A lower bound worked in full for dihydroxyacetylene (HOCCOH), (4e, 4o)

The model geometry is C2, with these bond lengths in Å: C1–O1, C2–O2 1.31; C1–C2 1.19; O1–H1, O2–H2 0.97. Angles: O1–C1–C2 180°, C1–C2–O2 180°, H1–O1–C1 111°. Dihedral: H1–O1–O2–H2 105°. H is the Coulomb Hamiltonian of 4 electrons in the 4 natural orbitals of a ¹A CASSCF/cc-pVDZ solution, with 13 inner orbitals (7 a, 6 b) kept full.

Orbitals (C2 labels; main atomic weights):
1 (a): π(C1–C2); C 2p 95%
2 (b): π(C1–C2); C 2p 96%
3 (a): π*(C1–C2); C 2p 93%
4 (b): π*(C1–C2); C 2p 90%

With E_pq = Σ_σ a†_pσ a_qσ, and leaving out the constant energy of the nuclei and inner orbitals, H = Σ h_pq E_pq + ½ Σ (pq|rs)(E_pq E_rs − δ_qr E_ps). The integrals below, rounded to whole millihartrees (mEh), define this finite model, whose lower bounds say nothing about the continuum. Those not related to them by permutation symmetry are zero.
h₁₁ = −1798, h₂₂ = −1781, h₃₃ = −1382, h₄₄ = −1381, h₁₃ = −1, h₂₄ = 4
(11|11) = 506, (22|22) = 496, (33|33) = 545, (44|44) = 555, (11|22) = 457, (11|33) = 470, (11|44) = 513, (22|33) = 504, (22|44) = 469, (33|44) = 503
(12|12) = 23, (13|13) = 15, (14|14) = 143, (23|23) = 141, (24|24) = 15, (34|34) = 24
(11|24) = −4, (12|14) = −9, (12|23) = 9, (12|34) = −20, (13|22) = 3, (13|24) = −15, (13|33) = 4, (13|44) = 1, (14|23) = −112, (14|34) = −3, (22|24) = −1, (23|34) = 3, (24|33) = −2, (24|44) = −5

Enclose its lowest singlet energy E by a trial state and a certificate short enough to check.

Energy bounds are rounded outwards (lower ones down, upper ones up), and floors on eigenvalues and the certificate's constant are rounded down. Gaps come from the printed energies.

The determinant Φ with occupations |2200⟩ has E₀ = 2h₁₁ + 2h₂₂ + (11|11) + (22|22) + 4(11|22) − 2(12|12) = −4374. These orthogonal functions have its spin:
E₃₂E₄₁Φ, with squared norm 4 and coupling to Φ −2(13|24) + 4(14|23) = −418
E₄₁²Φ/2, with coupling to Φ (14|14) = 143, lies −2h₁₁ + 2h₄₄ − (11|11) + (44|44) − 4(11|22) + 4(22|44) + 2(12|12) − 2(24|24) = 947 above it
E₃₂²Φ/2, with coupling to Φ (23|23) = 141
E₃₁²E₄₂²Φ/4, with coupling to Φ 0
On Φ and these, H − E₀ has the lower triangle [0; −418, 4774; 143, −408, 947; 141, −408, 0, 915; 0, −418, 141, 143, 1912]. The coefficients 1, 0.07, −0.12, −0.12, 0.03 give E ≤ −4374 − 64.8454/1.0493 ≤ −4435.79. Full CI, which is numerically exact, gives E ≤ −4437.744, so the correlation energy E₀ − E is 63.744 mEh.

On 4 electrons, H is a sum over pairs of K = (h + h′)/3 + v, where h and h′ act on the pair's two electrons and v is their repulsion. A singlet has on average 3 singlet and 3 triplet pairs. Each costs at least K's lowest eigenvalue for its spin (the D condition). The normalized pair 11 has 2×(−1798)/3 + 506 = −692.7, and 12 has (−1798 − 1781)/3 + 457 ± 23. Here are K's blocks, as rounded lower triangles, each with a floor on its eigenvalues that was proved by exact elimination.
Singlet 11, 13, 22, 24, 33, 44: [−692.7; −0.5, −575.0; 23.0, 12.7, −691.3; −12.7, −132.0, 0.5, −570.0; 15.0, 5.2, 141.0, 4.2, −376.3; 143.0, −4.2, 15.0, −5.2, 24.0, −365.7] ≥ −760.9
Singlet 12, 14, 23, 34: [−713.0; −11.7, −403.7; 11.7, −35.0, −409.3; −127.0, −2.3, 2.3, −394.0] ≥ −758.2
Triplet 12, 14, 23, 34: [−759.0; 6.3, −689.7; 6.3, −5.0, −691.3; 97.0, 3.7, 3.7, −442.0] ≥ −786.9
Triplet 13, 24: [−605.0; 92.0, −600.0] ≥ −694.6
So E ≥ −3×760.9 − 3×786.9 = −4643.4, a gap of 323% of the correlation energy.

Holes give the Q condition. The full shell has the Fock elements F₁₁ = −1798 + 506 + 2×457 − 23 + 2×470 − 15 + 2×513 − 143 = 1407, F₂₂ = −1781 + 496 + 2×457 − 23 + 2×504 − 141 + 2×469 − 15 = 1396, F₃₃ = −1382 + 545 + 2×470 − 15 + 2×504 − 141 + 2×503 − 24 = 1937, F₄₄ = −1381 + 555 + 2×513 − 143 + 2×469 − 15 + 2×503 − 24 = 1962, F₁₃ = 5 and F₂₄ = −8, and the energy tr(h + F) = 360. Its 4 holes have −F for h and the same repulsion, and form 3 singlet and 3 triplet pairs.
Singlet 11, 13, 22, 24, 33, 44: [−432.0; −2.4, −629.7; 23.0, 12.7, −434.7; −12.7, −132.0, 2.4, −635.3; 15.0, 3.3, 141.0, 4.2, −746.3; 143.0, −4.2, 15.0, −3.3, 24.0, −753.0] ≥ −818.8
Singlet 12, 14, 23, 34: [−454.3; −10.3, −467.0; 10.3, −35.0, −466.0; −127.0, −3.7, 3.7, −772.7] ≥ −817.4
Triplet 12, 14, 23, 34: [−500.3; 7.7, −753.0; 7.7, −5.0, −748.0; 97.0, 2.3, 2.3, −820.7] ≥ −847.8
Triplet 13, 24: [−659.7; 92.0, −665.3] ≥ −754.6
So E ≥ 360 − 3×818.8 − 3×847.8 = −4639.8, a gap of 317%.

Subtracting squares first does better. Let γ_pq = ⟨E_pq⟩ and Γ_pq,rs = Σ_στ ⟨a†_pσ a†_qτ a_sτ a_rσ⟩ = Γ_qp,sr = Γ_rs,pq in a real state, so that ⟨H⟩ = Σ h_pq γ_pq + ½ Σ (pr|qs) Γ_pq,rs. ‖B‖² is ⟨B†B⟩ summed over any spin components, P†_pq = a†_p↑a†_q↓ + a†_q↑a†_p↓ (one term if p = q), and σ_pq = a†_p σ a_q with Pauli's matrices.
s₁ = ‖E₁₄ − 0.44E₂₃ − 0.19E₃₂ + 0.18E₄₁‖² = 0.0324γ₁₁ + 0.0361γ₂₂ + 0.1936γ₃₃ + γ₄₄ + 1.0324Γ₁₄,₄₁ + 0.2297Γ₂₃,₃₂ + 0.36Γ₁₁,₄₄ − 0.5384Γ₁₂,₄₃ − 0.9484Γ₁₃,₄₂ + 0.1672Γ₂₂,₃₃
s₂ = ‖P†₁₁ + 0.91P†₂₂ + 0.14P†₃₃ + 0.14P†₄₄‖² = 1.8673 − γ₁₁ − 0.8281γ₂₂ − 0.0196γ₃₃ − 0.0196γ₄₄ + 0.5Γ₁₁,₁₁ + 0.41405Γ₂₂,₂₂ + 0.0098Γ₃₃,₃₃ + 0.0098Γ₄₄,₄₄ + 0.91Γ₁₁,₂₂ + 0.14Γ₁₁,₃₃ + 0.14Γ₁₁,₄₄ + 0.1274Γ₂₂,₃₃ + 0.1274Γ₂₂,₄₄ + 0.0196Γ₃₃,₄₄
s₃ = ‖E₂₃ − 0.14E₄₁ + 0.12E₃₂ + 0.04E₂₁‖² = 0.0212γ₁₁ + 0.0144γ₂₂ + γ₃₃ + 0.08γ₁₃ + 0.0016Γ₁₂,₂₁ + 0.0196Γ₁₄,₄₁ + 1.0144Γ₂₃,₃₂ + 0.08Γ₁₂,₂₃ − 0.0112Γ₁₂,₄₁ − 0.28Γ₁₂,₄₃ + 0.0096Γ₁₃,₂₂ − 0.0336Γ₁₃,₄₂ + 0.24Γ₂₂,₃₃
s₄ = ‖σ₂₃ − 0.91σ₁₄ − 0.17σ₃₂ + 0.16σ₄₁‖² = 0.0768γ₁₁ + 0.0867γ₂₂ + 3γ₃₃ + 2.4843γ₄₄ − 1.7074Γ₁₄,₁₄ − 0.8537Γ₁₄,₄₁ − 2.0578Γ₂₃,₂₃ − 1.0289Γ₂₃,₃₂ + 0.8736Γ₁₁,₄₄ − 1.2588Γ₁₂,₃₄ − 0.6294Γ₁₂,₄₃ + 3.7488Γ₁₃,₂₄ + 1.8744Γ₁₃,₄₂ + 1.02Γ₂₂,₃₃
s₅ = ‖E₁₂ − 0.82E₄₃ − 0.24E₁₄‖² = γ₂₂ + 0.6724γ₃₃ + 0.0576γ₄₄ − 0.48γ₂₄ + Γ₁₂,₂₁ + 0.0576Γ₁₄,₄₁ + 0.6724Γ₃₄,₄₃ − 0.48Γ₁₂,₄₁ − 1.64Γ₁₃,₂₄ + 0.3936Γ₁₃,₄₄
s₆ = ‖P†₁₁ − 0.22P†₂₄ + 0.13P†₄₄ − 0.06P†₁₃‖² = 1.1209 − 1.0036γ₁₁ − 0.0484γ₂₂ − 0.0036γ₃₃ − 0.0653γ₄₄ + 0.12γ₁₃ + 0.0572γ₂₄ + 0.5Γ₁₁,₁₁ + 0.0036Γ₁₃,₁₃ + 0.0036Γ₁₃,₃₁ + 0.0484Γ₂₄,₂₄ + 0.0484Γ₂₄,₄₂ + 0.00845Γ₄₄,₄₄ − 0.12Γ₁₁,₁₃ − 0.44Γ₁₁,₂₄ + 0.13Γ₁₁,₄₄ + 0.0264Γ₁₃,₂₄ + 0.0264Γ₁₃,₄₂ − 0.0156Γ₁₃,₄₄ − 0.0572Γ₂₄,₄₄
s₇ = ‖E₂₁ − 0.84E₃₄ − 0.49E₁₂ + 0.42E₄₃‖² = γ₁₁ + 0.2401γ₂₂ + 0.1764γ₃₃ + 0.7056γ₄₄ + 1.2401Γ₁₂,₂₁ + 0.882Γ₃₄,₄₃ − 0.98Γ₁₁,₂₂ − 2.0916Γ₁₃,₂₄ + 1.6632Γ₁₄,₂₃ − 0.7056Γ₃₃,₄₄
s₈ = ‖P†₂₂ + 0.23P†₁₃ + 0.13P†₃₃ + 0.09P†₂₄‖² = 1.1389 − 0.0529γ₁₁ − 1.0081γ₂₂ − 0.0698γ₃₃ − 0.0081γ₄₄ − 0.0598γ₁₃ − 0.18γ₂₄ + 0.0529Γ₁₃,₁₃ + 0.0529Γ₁₃,₃₁ + 0.5Γ₂₂,₂₂ + 0.0081Γ₂₄,₂₄ + 0.0081Γ₂₄,₄₂ + 0.00845Γ₃₃,₃₃ + 0.46Γ₁₃,₂₂ + 0.0414Γ₁₃,₂₄ + 0.0598Γ₁₃,₃₃ + 0.0414Γ₁₃,₄₂ + 0.18Γ₂₂,₂₄ + 0.13Γ₂₂,₃₃ + 0.0234Γ₂₄,₃₃
s₉ = ‖E₂₄ − E₁₃‖² = γ₃₃ + γ₄₄ + Γ₁₃,₃₁ + Γ₂₄,₄₂ − 2Γ₁₄,₃₂

In ⟨H⟩ − 269.1s₁ − 54s₂ − 210.8s₃ − 18s₄ − 32s₅ − 41s₆ − 28s₇ − 35s₈ − 56.6s₉, these coefficients change:
constant: −1.8673×54 − 1.1209×41 − 1.1389×35 ≥ −186.66
γ₁₁: −1798 − 0.0324×269.1 + 54 − 0.0212×210.8 − 0.0768×18 + 1.0036×41 − 28 + 0.0529×35 ≈ −1743.57
γ₂₂: −1781 − 0.0361×269.1 + 0.8281×54 − 0.0144×210.8 − 0.0867×18 − 32 + 0.0484×41 − 0.2401×28 + 1.0081×35 ≈ −1752.05
γ₃₃: −1382 − 0.1936×269.1 + 0.0196×54 − 210.8 − 3×18 − 0.6724×32 + 0.0036×41 − 0.1764×28 + 0.0698×35 − 56.6 ≈ −1778.3
γ₄₄: −1381 − 269.1 + 0.0196×54 − 2.4843×18 − 0.0576×32 + 0.0653×41 − 0.7056×28 + 0.0081×35 − 56.6 ≈ −1769
γ₁₃: −2 − 0.08×210.8 − 0.12×41 + 0.0598×35 ≈ −21.69
γ₂₄: 8 + 0.48×32 − 0.0572×41 + 0.18×35 ≈ 27.31
Γ₁₁,₁₁: 253 − 0.5×54 − 0.5×41 = 205.5
Γ₁₂,₂₁: 23 − 0.0016×210.8 − 32 − 1.2401×28 ≈ −44.06
Γ₁₃,₁₃: 470 − 0.0036×41 − 0.0529×35 ≈ 468
Γ₁₃,₃₁: 15 − 0.0036×41 − 0.0529×35 − 56.6 ≈ −43.6
Γ₁₄,₁₄: 513 + 1.7074×18 ≈ 543.73
Γ₁₄,₄₁: 143 − 1.0324×269.1 − 0.0196×210.8 + 0.8537×18 − 0.0576×32 ≈ −125.43
Γ₂₂,₂₂: 248 − 0.41405×54 − 0.5×35 ≈ 208.14
Γ₂₃,₂₃: 504 + 2.0578×18 ≈ 541.04
Γ₂₃,₃₂: 141 − 0.2297×269.1 − 1.0144×210.8 + 1.0289×18 ≈ −116.13
Γ₂₄,₂₄: 469 − 0.0484×41 − 0.0081×35 ≈ 466.73
Γ₂₄,₄₂: 15 − 0.0484×41 − 0.0081×35 − 56.6 ≈ −43.87
Γ₃₃,₃₃: 272.5 − 0.0098×54 − 0.00845×35 ≈ 271.68
Γ₃₄,₄₃: 24 − 0.6724×32 − 0.882×28 ≈ −22.21
Γ₄₄,₄₄: 277.5 − 0.0098×54 − 0.00845×41 ≈ 276.62
Γ₁₁,₁₃: 0.12×41 = 4.92
Γ₁₁,₂₂: 23 − 0.91×54 + 0.98×28 = 1.3
Γ₁₁,₂₄: −18 + 0.44×41 = 0.04
Γ₁₁,₃₃: 15 − 0.14×54 = 7.44
Γ₁₁,₄₄: 143 − 0.36×269.1 − 0.14×54 − 0.8736×18 − 0.13×41 ≈ 17.51
Γ₁₂,₂₃: 18 − 0.08×210.8 ≈ 1.14
Γ₁₂,₃₄: −30 + 1.2588×18 ≈ −7.34
Γ₁₂,₄₁: −18 + 0.0112×210.8 + 0.48×32 ≈ −0.28
Γ₁₂,₄₃: −224 + 0.5384×269.1 + 0.28×210.8 + 0.6294×18 ≈ −8.76
Γ₁₃,₂₂: 18 − 0.0096×210.8 − 0.46×35 ≈ −0.12
Γ₁₃,₂₄: −40 − 3.7488×18 + 1.64×32 − 0.0264×41 + 2.0916×28 − 0.0414×35 ≈ 1.04
Γ₁₃,₃₃: 8 − 0.0598×35 ≈ 5.91
Γ₁₃,₄₂: −224 + 0.9484×269.1 + 0.0336×210.8 − 1.8744×18 − 0.0264×41 − 0.0414×35 ≈ 2.03
Γ₁₃,₄₄: −6 − 0.3936×32 + 0.0156×41 ≈ −17.96
Γ₁₄,₂₃: −40 − 1.6632×28 ≈ −86.57
Γ₁₄,₃₂: −30 + 2×56.6 = 83.2
Γ₂₂,₂₄: −2 − 0.18×35 = −8.3
Γ₂₂,₃₃: 141 − 0.1672×269.1 − 0.1274×54 − 0.24×210.8 − 1.02×18 − 0.13×35 ≈ 15.62
Γ₂₂,₄₄: 15 − 0.1274×54 ≈ 8.12
Γ₂₄,₃₃: 6 − 0.0234×35 ≈ 5.18
Γ₂₄,₄₄: −10 + 0.0572×41 ≈ −7.65
Γ₃₃,₄₄: 24 − 0.0196×54 + 0.7056×28 ≈ 42.7
Sharing each, unrounded, among its equal moments gives new integrals, and a new K.
Singlet 11, 13, 22, 24, 33, 44: [−751.38; −1.63, −749.56; 1.30, −0.09, −751.75; 0.03, 1.53, 0.57, −750.82; 7.44, −0.94, 15.62, 3.66, −642.19; 17.51, −12.70, 8.12, 1.03, 42.70, −626.08] ≥ −754.01
Singlet 12, 14, 23, 34: [−752.27; 0.41, −752.55; −0.05, −1.68, −751.87; −8.05, −5.62, 5.55, −701.65] ≥ −754.03
Triplet 12, 14, 23, 34: [−664.15; 0.69, −501.70; 1.18, −84.88, −519.62; 0.71, 0.38, 0.45, −657.22] ≥ −664.25
Triplet 13, 24: [−662.36; −0.50, −663.08] ≥ −663.34
So E ≥ −186.66 − 3×754.03 − 3×664.25 = −4441.50, a gap of 5.9%, and with the short trial state −4441.50 ≤ E ≤ −4435.79.

What each square buys, with the weights optimized afresh each time:
square | E ≥ with those up to it | E ≥ with all but it
s₁ | −4532.9 | −4566.4
s₂ | −4511.8 | −4483.8
s₃ | −4482.8 | −4475.4
s₄ | −4478.4 | −4455.7
s₅ | −4472.2 | −4473.9
s₆ | −4454.8 | −4454.4
s₇ | −4451.6 | −4454.8
s₈ | −4448.8 | −4451.2
s₉ | −4440.9 | −4448.8

A semidefinite program over all squares of aa, a†a† and a†a (DQG) certifies −4439.477 (a gap of 2.7%, in 0.07 s). Adding T1 and T2′, the sums of two squares of cubic operators whose three-electron terms cancel, gives −4438.205 (a gap of 0.72%, in 0.2 s).